Ground-state bootstrap of coupled anharmonic modes

On the whole of ℝ³, with ħ = 1, H = ½(p_x² + p_y² + p_z²) + V and
  V = 2x² + 0.1x⁴ + y² + 0.5y⁴ + 0.25z⁴ − 0.1xy² + 0.25xyz + y²z².
Bound the ground energy E₀ on both sides.

Bounds, including derived ones, are rounded outwards (lower ones down, upper ones up). Widths, growth factors and percentages come from the printed numbers, and keep two significant digits.

The ground state is invariant under (y, z) → (−y, −z). The partial derivatives of V are
  V_x = 0.4x³ − 0.1y² + 0.25yz + 4x
  V_y = 2y³ + 2yz² − 0.2xy + 0.25xz + 2y
  V_z = 2y²z + z³ + 0.25xy
Stationarity, ⟨[H, O]⟩ = 0, gives
  O = xp_x: ⟨p_x²⟩ = 0.4⟨x⁴⟩ − 0.1⟨xy²⟩ + 0.25⟨xyz⟩ + 4⟨x²⟩
  O = yp_y: ⟨p_y²⟩ = 2⟨y⁴⟩ + 2⟨y²z²⟩ − 0.2⟨xy²⟩ + 0.25⟨xyz⟩ + 2⟨y²⟩
  O = zp_z: ⟨p_z²⟩ = 2⟨y²z²⟩ + ⟨z⁴⟩ + 0.25⟨xyz⟩
  O = p_x: 0.4⟨x³⟩ − 0.1⟨y²⟩ + 0.25⟨yz⟩ + 4⟨x⟩ = 0
  O = yp_z − zp_y: −⟨yz³⟩ + 0.25⟨xy²⟩ + 0.2⟨xyz⟩ − 0.25⟨xz²⟩ − 2⟨yz⟩ = 0
So E₀ = ⟨ε⟩, with ε = 0.3x⁴ + 1.5y⁴ + 3y²z² + 0.75z⁴ − 0.25xy² + 0.625xyz + 4x² + 2y².

Every state has ⟨O†O⟩ ≥ 0, and the ground state also has ⟨O†[H, O]⟩ ≥ 0, as O cannot lower its energy. For O = ∂_x + W, with a polynomial W, these are ⟨P⟩ ≥ 0 and ⟨N⟩ ≥ 0, where
  P = xV_x + W² − W_x, N = ½V_xx − 2WV_x + 0.5|∇W|², and likewise in the other variables.

From below:
  O = ∂_x + 2x + 0.1yz: P₁ = 0.4x⁴ + 0.01y²z² − 0.1xy² + 0.65xyz + 8x² − 2
  O = ∂_y + 1.8y: P₂ = 2y⁴ + 2y²z² − 0.2xy² + 0.25xyz + 5.24y² − 1.8
  O = ∂_z + z: P₃ = 2y²z² + z⁴ + 0.25xyz + z² − 1
  ε − 0.5P₁ − 0.5P₂ − 0.5P₃ = 0.1x⁴ + 0.5y⁴ + 0.995y²z² + 0.25z⁴ − 0.1xy² + 0.05xyz − 0.62y² − 0.5z² + 2.4
This equals 2.14 + vᵀGv, where the positive pivots of G's Gaussian elimination show that it is a sum of squares:
  v = (z², yz, y², x², x, 1), G = [0.25, 0, 0.31, 0, 0, −0.25; 0, 0.375, 0, 0, 0.025, 0; 0.31, 0, 0.5, 0, −0.05, −0.31; 0, 0, 0, 0.1, 0, −0.014; 0, 0.025, −0.05, 0, 0.028, 0; −0.25, 0, −0.31, −0.014, 0, 0.26], pivots ≈ 0.25, 0.38, 0.12, 0.10, 0.0047, 0.0080
Hence E₀ ≥ 2.14.

From above:
  O = ∂_x + 2.1x: N₄ = −1.68x⁴ + 0.42xy² − 1.05xyz − 16.2x² + 4.205
  O = ∂_y + 2.3y: N₅ = −9.2y⁴ − 9.2y²z² + 0.92xy² − 1.15xyz − 6.2y² + z² − 0.1x + 3.645
  O = ∂_z + 1.7z: N₆ = −6.8y²z² − 3.4z⁴ − 0.85xyz + y² + 1.5z² + 1.445
  −ε − 0.25N₄ − 0.22N₅ − 0.31N₆ = 0.12x⁴ + 0.524y⁴ + 1.132y²z² + 0.304z⁴ − 0.0574xy² + 0.154xyz + 0.05x² − 0.946y² − 0.685z² + 0.022x − 2.3011
This equals −2.74 + vᵀGv:
  v = (z², yz, y², x², x, 1), G = [0.304, 0, 0.37, 0, 0, −0.3425; 0, 0.392, 0, 0, 0.077, 0; 0.37, 0, 0.524, 0, −0.0287, −0.473; 0, 0, 0, 0.12, 0, −0.011; 0, 0.077, −0.0287, 0, 0.072, 0.011; −0.3425, 0, −0.473, −0.011, 0.011, 0.4389], pivots ≈ 0.30, 0.39, 0.074, 0.12, 0.046, 0.0066
Hence E₀ ≤ 2.74.

Give weight 1 to x, y and z and weight 2 to each momentum. Both conditions, for all O up to a total weight, and stationarity, for products of two such O, form a semidefinite program in the moments. Its least and greatest ⟨H⟩ bound E₀, and its duals are checked exactly. The width between the bounds is relative to the zero-point energy, E₀ − min V ≈ 2.38.

constraints | free moments | lower | upper | width | seconds
⟨V⟩ with position moments only | 18 | −0.0001 | none | — | 0.03
weight 2, without ⟨O†[H, O]⟩ ≥ 0 | 16 | 2.18 | none | — | 0.04
weight 2 (13 operators) | 24 | 2.18 | 2.69 | 0.21 | 0.05
weight 3 (32 operators) | 68 | 2.3807 | 2.400 | 0.0081 | 0.3
weight 4 (71 operators) | 135 | 2.3819067 | 2.38205 | 6.0×10⁻⁵ | 3
weight 5 (140 operators) | 274 | 2.38191179 | 2.38191194 | 6.3×10⁻⁸ | 56

Trial states give E₀ ≤ 2.3862 (Hartree product) and E₀ ≤ 2.38191180 (24 oscillator states a variable). The bootstrap's upper bound passes the first at weight 4.

With constraints left out at weight 3, each bound's distance from the opposite end of the best interval, [2.38191179, 2.38191180], grows by the factor in brackets:

restriction | lower | upper
momenta appear in no product | 2.3776 (×3.6) | 2.64 (×14)
⟨O†[H, O]⟩ ≥ 0 only to weight 2, stationarity kept | 2.18 (×170) | 2.69 (×17)
no O of weight 3 acts on x | 2.368 (×11) | 2.414 (×1.8)
no O of weight 3 acts on y | 2.28 (×84) | 2.54 (×8.7)
no O of weight 3 acts on z | 2.25 (×110) | 2.61 (×13)

The same constraints bound other means. The further columns are uncertified.

mean of | certified at weight 3 | a loose optimum at weight 2, without ⟨O†[H, O]⟩ ≥ 0 | Hartree product state
x | [0.00548, 0.00598] | 0.0064 | 0.0057
x² | [0.24152, 0.24168] | 0.25 | 0.24
y² | [0.2424, 0.2477] | 0.28 | 0.24
z² | [0.388, 0.408] | 0.52 | 0.40
x²y² | [0.0585, 0.0611] | 0.068 | 0.059
yz | [−0.0039, 0.0036] | −0.00016 | 0 within 10⁻⁴
x²z² | [0.0939, 0.1005] | 0.13 | 0.096
x⁴ | [0.1732, 0.1751] | 0.061 | 0.17
p_x² | [1.03512, 1.03543] | 1.01 | 1.04

The covariance of x² and y² is in [−0.0014, 0.0026], which leaves its sign open. The variance of y is at least 0.242, so the dipole sum rule makes its polarizability at least 4 × 0.242² ≥ 0.234. A Gaussian with variances 0.24, 0.24 and 0.39, centred at (0.01, 0, 0), gives E₀ ≤ 2.3936, above the best upper bound by 0.49% of the zero-point energy.